A moment bootstrap for the attractive Hubbard model on the Laves graph at n = 1

Spin-½ electrons move on an infinite three-dimensional lattice with sites A, B, C and D in each cell. Each cell's bonds, with the far end's cell offset in brackets, are A–B, A–C, A–D, B–C(1,0,0), C–D(0,1,0), D–B(0,0,1). Each site has three bonds.

  H = −Σ_bonds t T_ij + Σ_sites (U/2) q_i²,

with T_ij = Σ_σ (c†_iσ c_jσ + h.c.) and q_i = n_i − 1. Here t = 1 and U = −1. There is n = 1 electron per site, and e is the ground-state energy per site. Which families of operators raise the lower bound on e most?

Bounds on e are rounded outwards (lower ones down, upper ones up), and a tiny safety margin can shift even round values. Gaps and percentages come from the rounded bounds.

For any operators O_a, the matrix ⟨O_a† O_b⟩ is positive semidefinite. The expectation values (moments) of a ground state averaged over the symmetries of H, particle–hole included, obey this. So the least energy of all symmetric moments that do, and that have the given density, is a lower bound, which a sum of squares certifies. Sites are named by position, so B100 is site B of cell (1,0,0). The equation of motion
  [c↑(A000), H] = −(n↓(A000) − ½) c↑(A000) − [c↑(B000) + c↑(C000) + c↑(D000)]
suggests which O to try.

Positive density matrices on single bonds, kept throughout, give e ≥ −3.26040. At that optimum the amplitudes g = ⟨c†_i↑ c_j↑⟩ around a site have Σg² = 3 × 0.4983² ≈ 0.745, above Pauli's limit ⟨n↑⟩(1 − ⟨n↑⟩) = 0.500 × 0.500 ≈ 0.250. Operators are taken from windows: those of radius 0 to 3, counted in bonds, around the sites A000 B000 hold 2, 6, 14 and 30 sites. Taking as O every c_i and c†_i in the largest window gives −2.04233. That optimum has Σg² = 3 × 0.263² ≈ 0.208. The site is empty, spin up, spin down or doubly occupied with probabilities 0.463, 0.037, 0.037 and 0.463, for which Cauchy–Schwarz allows 0.037(√0.463 + √0.463)² ≈ 0.069, so no state has these moments. Adding b_iσ = (2n_i,−σ − 1)c_iσ gives −1.85336. With windows of radius 0, 1, 2 and 3 this bound is −3.26040, −2.00001, −1.91104 and −1.85336.

Upper bounds come from trial states. Uncorrelated sites, filled at random so as to minimize just the on-site terms, have energy −0.5. A Hartree–Fock state with no appreciable local spins and about equal densities on all sites gives e ≤ −1.78770. Separate rods holding 5/6 of the bonds, in matrix-product states of bond dimension 50, give e ≤ −1.50968. A gap is the distance from a lower bound to −1.78770, relative to the energy −0.5 + 1.78770 = 1.28770 gained over the uncorrelated sites.

Each round now tries every remaining family and keeps the best. One-site operators fill the window of radius 3, and the others that of radius 2, which has 13 bonds. Here a pair i, j is a bond; a triple i, j, k is any three connected sites; l is two bonds from i; S is the spin. Adjoints and all spin components are included. The 4-site ρ is the density matrix of the sites A000 B000 C000 D000. A ground state also has ⟨[H, O]⟩ = 0, which is tried for number-conserving O of low degree whose equation needs no new moments. Trials above a size limit were skipped. Each entry is the rise of the rounded lower bound, in percent of the distance 0.06566 from −1.85336 to the upper bound, and 0 stands for anything under 0.05.
family | new moments at first | round 1 | round 2 | round 3 | round 4 | round 5
{n_i, n_i², S_i, c†_i c_j} | 153 | 0 | 0 | 1.1 | 0 | not tried
{c_i c_i, c_i c_j} | 51 | 0 | 0 | 1.0 | 0 | 0
q_i c_j | 72 | 3.5 | 1.6 | 4.1 | kept | kept
S_i c_j | 92 | 4.9 | kept | kept | kept | kept
c†_i c_j c_j | 72 | 1.4 | 0.5 | 2.4 | 1.3 | kept
S_i S_j | 35 | 0 | 0 | 0 | 0 | 0
q_i q_j | 13 | 0 | 0 | 0 | 0 | 0
q_i b_j | 72 | 2.3 | 0.9 | 1.7 | 0.1 | not tried
c†_i c_j c_k | 749 | 0.8 | 2.9 | kept | kept | kept
S_i S_l | 66 | 0 | 0 | 0 | 0 | 0
4-site ρ | 105 | 1.4 | 1.3 | 2.8 | 0 | not tried
⟨[H, O]⟩ = 0 | 0 | 0 | 0 | 1.4 | 0.1 | 0.3
Once c†_i c_j c_k is in, the gain from q_i c_j grows from 1.6% to 4.1%. Once S_i c_j is in, the gain from c†_i c_j c_k grows from 0.8% to 2.9%. Most of what 4-site ρ offered in round 3 is also supplied by q_i c_j.

In the ladder each row adds to those above it. The last columns are some uncertified means at one optimum. Sums and limits use their unrounded values.
added | moments | largest matrix | seconds for this solve alone | lower bound | gap | q_i² | T_ij | S_i·S_j | Σg² | its Cauchy–Schwarz limit
bonds only | 7 | 4 | <0.1 | −3.26040 | 114% | 0.542 | 1.993 | −0.344 | 0.745 | 0.248
c_i | 24 | 30 | <0.1 | −2.04233 | 20% | 0.925 | 1.053 | −0.056 | 0.208 | 0.069
b_i | 55 | 60 | <0.1 | −1.85336 | 5.1% | 0.593 | 1.038 | −0.180 | 0.202 | 0.241
S_i c_j | 147 | 86 | 0.2 | −1.85013 | 4.8% | 0.582 | 1.040 | −0.083 | 0.203 | 0.243
c†_i c_j c_k | 1072 | 194 | 4 | −1.84822 | 4.7% | 0.574 | 1.041 | −0.086 | 0.203 | 0.245
q_i c_j | 1285 | 220 | 6 | −1.84555 | 4.5% | 0.563 | 1.043 | −0.088 | 0.204 | 0.246
c†_i c_j c_j | 1526 | 246 | 10 | −1.84470 | 4.4% | 0.560 | 1.043 | −0.088 | 0.204 | 0.246
⟨[H, O]⟩ = 0 | 1526 | 246 | 9 | −1.84448 | 4.4% | 0.557 | 1.044 | −0.089 | 0.204 | 0.247
A spin with three neighbours has Σ_j S_i·S_j ≥ −1.25. In the row 'b_i', a site holds a spin with probability 0.406, which allows −0.508, yet the sum is −0.539. The later rows respect this to 0.01.

From the bound −1.84448 after round 5, leaving out c_i costs 0.08876; b_i costs 0.01063; S_i c_j costs 0.00256; c†_i c_j c_k costs 0.00186; c†_i c_j c_j costs 0.00098; q_i c_j costs 0.00069; ⟨[H, O]⟩ = 0 costs 0.00022.

The gap 0.05678 of the best bound splits among the terms of H by the difference of their uncertified means:
term | coefficient per site | mean in the bound | in the best trial state | part of the gap
q_i² | −0.5 | 0.5568 | 0.5000 | 0.028
T_ij | −1.5 | 1.0441 | 1.0251 | 0.029

Result: −1.84448 ≤ e ≤ −1.78770, a gap of 4.4%.